Grand potential of free fermions on the prismatic pentagonal lattice with two types of bond at T = 1/2

The infinite prismatic pentagonal lattice has sites A, B and C in each cell (r₁,r₂). With a bare letter meaning cell 0, the bonds of type 1 are the translates of A–B, A–B(−1,0), A–C(0,−1) and B–C; those of type 2 are the translates of C–C(1,0). Spinless fermions hop with the one-particle matrix h, whose elements are −3 on type 1 and −1 on type 2, with site energies −1 on A, B and 1 on C measured from the chemical potential. With Boltzmann's constant 1, bound W = −1/6 − T ln 2 − Ω, where Ω is the grand potential per site.

Bounds are rounded outwards (lower ones down, upper ones up), and the gaps between them come from the printed numbers.

Over h's eigenvalues ε, Ω = ⟨ε⟩/2 − T⟨ln 2cosh(ε/2T)⟩. So W is the mean of g(x) = (1/2) ln cosh(√x) over the spectrum of x = h². As a sum of T ln(1 + x/ν²) over Matsubara frequencies ν, g has derivatives of alternating sign. The largest absolute row sum of h is 10, so x ≤ 100.

Summing the squares in a row of hᵏ gives the diagonal of h²ᵏ.
At A and B, h²: 3×3² + 1² = 28; h⁴: 28² + 5×9² + 2×6² + 2×3² = 1279; h⁶: 2×144² + 117² + 64² + 2×36² + 6×27² + 2×24² + 2×18² + 5×9² + 2×3² = 68446; h⁸: 1279² + 2×621² + 3×522² + 2×498² + 2×231² + 5×162² + 150² + 4×90² + 8×81² + 4×27² + 2×21² + 4×9² + 2×3² = 4070053.
At C, h²: 2×3² + 3×1² = 21; h⁴: 21² + 4×9² + 4×3² + 2×2² + 2×1² = 811; h⁶: 2×117² + 2×42² + 4×27² + 25² + 4×24² + 4×18² + 4×9² + 6×3² + 2×1² = 38427; h⁸: 811² + 4×522² + 4×231² + 2×150² + 4×90² + 4×81² + 2×74² + 2×64² + 8×54² + 4×21² + 4×9² + 2×4² + 4×3² + 2×1² = 2109375.

For k = 0, 1, …, the moments mₖ = ⟨xᵏ⟩ begin 1, 77/3, 1123, 175319/3, 10249481/3, 217330629, 14687197137. The means of (100 − x)xᵏ begin 223/3, 4331/3, 161581/3, 2427473, 372956213/3, 7045865763.

A Gauss, Radau or Lobatto rule replaces the spectrum by a few weighted nodes with the same moments up to order K, fixing none, one or both ends of x's range as nodes. The others are the roots of a polynomial that is orthogonal under the weight which vanishes at those ends. The rule integrates a Hermite interpolant of g, whose remainder has one sign, so rules with a node at 0 give lower bounds and the others upper bounds.
K = 1: Lobatto gives (223/300) g(0) + (77/300) g(100), so W ≥ 1.194.
   Gauss gives g(77/3), so W ≤ 2.187.
K = 2: Radau gives 0.4134 g(0) + 0.5866 g(3369/77), so W ≥ 1.736.
   Radau gives 0.9225 g(4331/223) + 0.07750 g(100) ≈ 1.713 + 0.361, so W ≤ 2.074.
K = 3: Lobatto gives 0.3564 g(0) + 0.6172 g(37.31) + 0.02639 g(100) ≈ 0 + 1.6711 + 0.1228, so W ≥ 1.793.
   Gauss, from the roots of 2089x² − 133272x + 1074701, gives 0.6389 g(9.470) + 0.3611 g(54.33) ≈ 0.762 + 1.206, so W ≤ 1.968.
K = 4: Radau, from the roots of x² − 92.3793x + 1765.03, gives 0.29289 g(0) + 0.53575 g(26.99) + 0.17136 g(65.38) ≈ 0 + 1.206 + 0.633, so W ≥ 1.839.
   Radau, from the roots of x² − 53.498x + 314.43, gives 0.5442 g(6.722) + 0.4428 g(46.78) + 0.01296 g(100) ≈ 0.5184 + 1.3608 + 0.0603, so W ≤ 1.940.

Gaps are relative to the last row's midpoint, W ≈ 1.88, and some odd K are skipped.
K | W ≥ | W ≤ | gap/W
5 | 1.850 | 1.909 | 3.1%
6 | 1.865 | 1.902 | 2.0%
7 | 1.870 | 1.893 | 1.2%
8 | 1.876 | 1.891 | 0.80%
10 | 1.8804 | 1.8863 | 0.31%
12 | 1.8820 | 1.8846 | 0.14%
14 | 1.8827 | 1.8839 | 0.064%
16 | 1.88298 | 1.88348 | 0.027%
18 | 1.88310 | 1.88334 | 0.013%
20 | 1.88317 | 1.88328 | 0.0059%
These rules and 20 exact moments took 0.3 s. The high-temperature series begins with about 6.417 − 46.79 + 649.3 − 11524 ≈ −10915, with growing terms. Over a range of T, K = 8 gives:
T | W ≥ | W ≤
2 | 1.188239 | 1.188249
1 | 1.6098 | 1.6112
1/2 | 1.876 | 1.891
1/4 | 2.016 | 2.054
1/8 | 2.086 | 2.140

The derivatives of ½√x tanh(√x/2T) and of √x alternate too. At K = 20, the first gives the energy −2.34468 ≤ ⟨H − μN⟩ ≤ −2.34393 per site, hence for the entropy s = (⟨H − μN⟩ − Ω)/T, 0.1034 ≤ s ≤ 0.1052. The second gives −2.375 ≤ Ω ≤ −2.361 at T = 0.